The order of the levels of the attractive Hellmann potential

In the continuum in three dimensions, H = −½∇² + V(r) in atomic units, with V(r) = −(1 + 4e^(−5r))/r. A level's label starts with its number of radial nodes plus ℓ + 1. In what order do the lowest levels come, and how short a proof does each step have?

Bounds are rounded outwards (lower ones down, upper ones up), and each staircase's heights away from the curve that it bounds, sometimes with an extra margin. Gaps between levels come from the printed numbers.

At a fixed energy ε, w = √r times the radial function obeys w″ = Qw in the variable ln r, with Q = (ℓ + ½)² + 2r²(V − ε). By Sturm's theorem its zeros count the sector's levels below ε, and raising Q can only remove zeros. So a staircase above Q can prove that one level is below ε, and a staircase below Q that the next is above. The table lists consecutive levels from a validated integration, with the running number of states, not counting spin. It then gives the gap to the next level, between the middles of their intervals and relative to the lower one's binding energy, a separating ε, and the fewest steps found for the two staircases, with at most 60 each and round radii.

level | E between | states | gap | ε | steps
1s | −2.257 and −2.256 | 1 | 91% | −0.5 | 5 + 3
2s | −0.2103 and −0.2102 | 2 | 40% | −0.15 | 11 + 5
2p | −0.1259 and −0.1258 | 5 | 39% | −0.1 | 8 + 13
3s | −0.07708 and −0.07707 | 6 | 28% | −0.062 | 17 + 16
3p | −0.055867 and −0.055866 | 9 | 0.55% | – | none found
3d | −0.055557 and −0.055556 | 14 | 29% | −0.051 | 12 + 14
4s | −0.03972 and −0.03971 | 15 | 21% | −0.034 | 27 + 27
4p | −0.031388 and −0.031387 | 18 | 0.44% | – | none found
4d | −0.031251 and −0.031250 | 23 | – | – | –

Two of these pairs of staircases are written out below. On a step of height ±k², let a be k times its length in ln r. Then y = w′/w becomes k(y + k tanh a)/(k + y tanh a) for +k², and k(y − k tan a)/(k + y tan a) for −k². A finite first step starts w at y = k, and the last step adds a zero if it's entered with y < −k. A wall is an infinitely high step, which starts w at zero or ends the count. Each row gives the radius where a step ends, its height (proved in interval arithmetic), a, the new y and the zeros so far. The proof itself uses unrounded a and y.

For 2p < −0.1, Q = 2.25 − 2r + 0.2r² − 8r e^(−5r), and a staircase above Q must give at least one zero:
r | height | a | y | zeros
0.88 | 2.26 | – | 1.503 | 0
1.6 | 0.56 | 0.4474 | 0.9860 | 0
2.3 | −0.44 | 0.2407 | 0.6031 | 0
3.2 | −1.29 | 0.3751 | 0.1290 | 0
6.8 | −2.1 | 1.092 | −2.275 | 0
9.1 | 0.62 | 0.2294 | −6.015 | 0
15 | 17.26 | 2.076 | 4.936 | 1
∞ | wall | – | – | 1

For 3s > −0.1, Q = 0.25 − 2r + 0.2r² − 8r e^(−5r), and a staircase below Q must give at most two zeros:
r | height | a | y | zeros
0.0135 | 0.12 | – | 0.3464 | 0
0.037 | −0.07 | 0.2668 | 0.2019 | 0
0.071 | −0.29 | 0.3510 | 0.004138 | 0
0.13 | −0.55 | 0.4486 | −0.3519 | 0
0.31 | −0.88 | 0.8152 | −2.239 | 0
1.15 | −1.82 | 1.769 | 0.4840 | 1
1.65 | −2.51 | 0.5720 | −0.4478 | 1
2.35 | −3.35 | 0.6473 | −2.247 | 1
7.7 | −4.76 | 2.589 | −0.5520 | 2
9.4 | −3.3 | 0.3624 | −1.402 | 2
11.5 | −0.88 | 0.1892 | −2.216 | 2
15 | 3.69 | 0.5104 | −2.869 | 2
∞ | 15.24 | – | k ≈ 3.904 | 2

For 3d < −0.051, Q = 6.25 − 2r + 0.102r² − 8r e^(−5r), and a staircase above Q must give at least one zero:
r | height | a | y | zeros
2.3 | 6.26 | – | 2.502 | 0
3.5 | 2.19 | 0.6213 | 1.717 | 0
4.5 | 0.5 | 0.1777 | 1.290 | 0
5.5 | −0.68 | 0.1655 | 0.9137 | 0
6.5 | −1.66 | 0.2152 | 0.5472 | 0
7.6 | −2.44 | 0.2442 | 0.1453 | 0
12 | −3.05 | 0.7977 | −1.515 | 0
14 | −1.75 | 0.2039 | −2.344 | 0
16.5 | 1.02 | 0.1659 | −3.523 | 0
20 | 7.06 | 0.5111 | −6.047 | 0
28 | 30.22 | 1.850 | 17.39 | 1
∞ | wall | – | – | 1

For 4s > −0.051, Q = 0.25 − 2r + 0.102r² − 8r e^(−5r), and a staircase below Q must give at most three zeros:
r | height | a | y | zeros
0.017 | 0.09 | – | 0.3000 | 0
0.041 | −0.1 | 0.2784 | 0.1649 | 0
0.082 | −0.35 | 0.4101 | −0.08230 | 0
0.145 | −0.6 | 0.4415 | −0.4721 | 0
0.32 | −0.9 | 0.7510 | −2.535 | 0
1.2 | −2.03 | 1.883 | 0.2882 | 1
1.7 | −2.86 | 0.5890 | −0.7558 | 1
2.5 | −4.12 | 0.7828 | −4.408 | 1
5.8 | −7.92 | 2.368 | −0.6570 | 2
14.5 | −9.56 | 2.833 | 0.3075 | 3
17.5 | −7.31 | 0.5084 | −1.128 | 3
21 | −3.52 | 0.3421 | −2.285 | 3
25.5 | 3.23 | 0.3489 | −2.933 | 3
∞ | 15.57 | – | k ≈ 3.946 | 3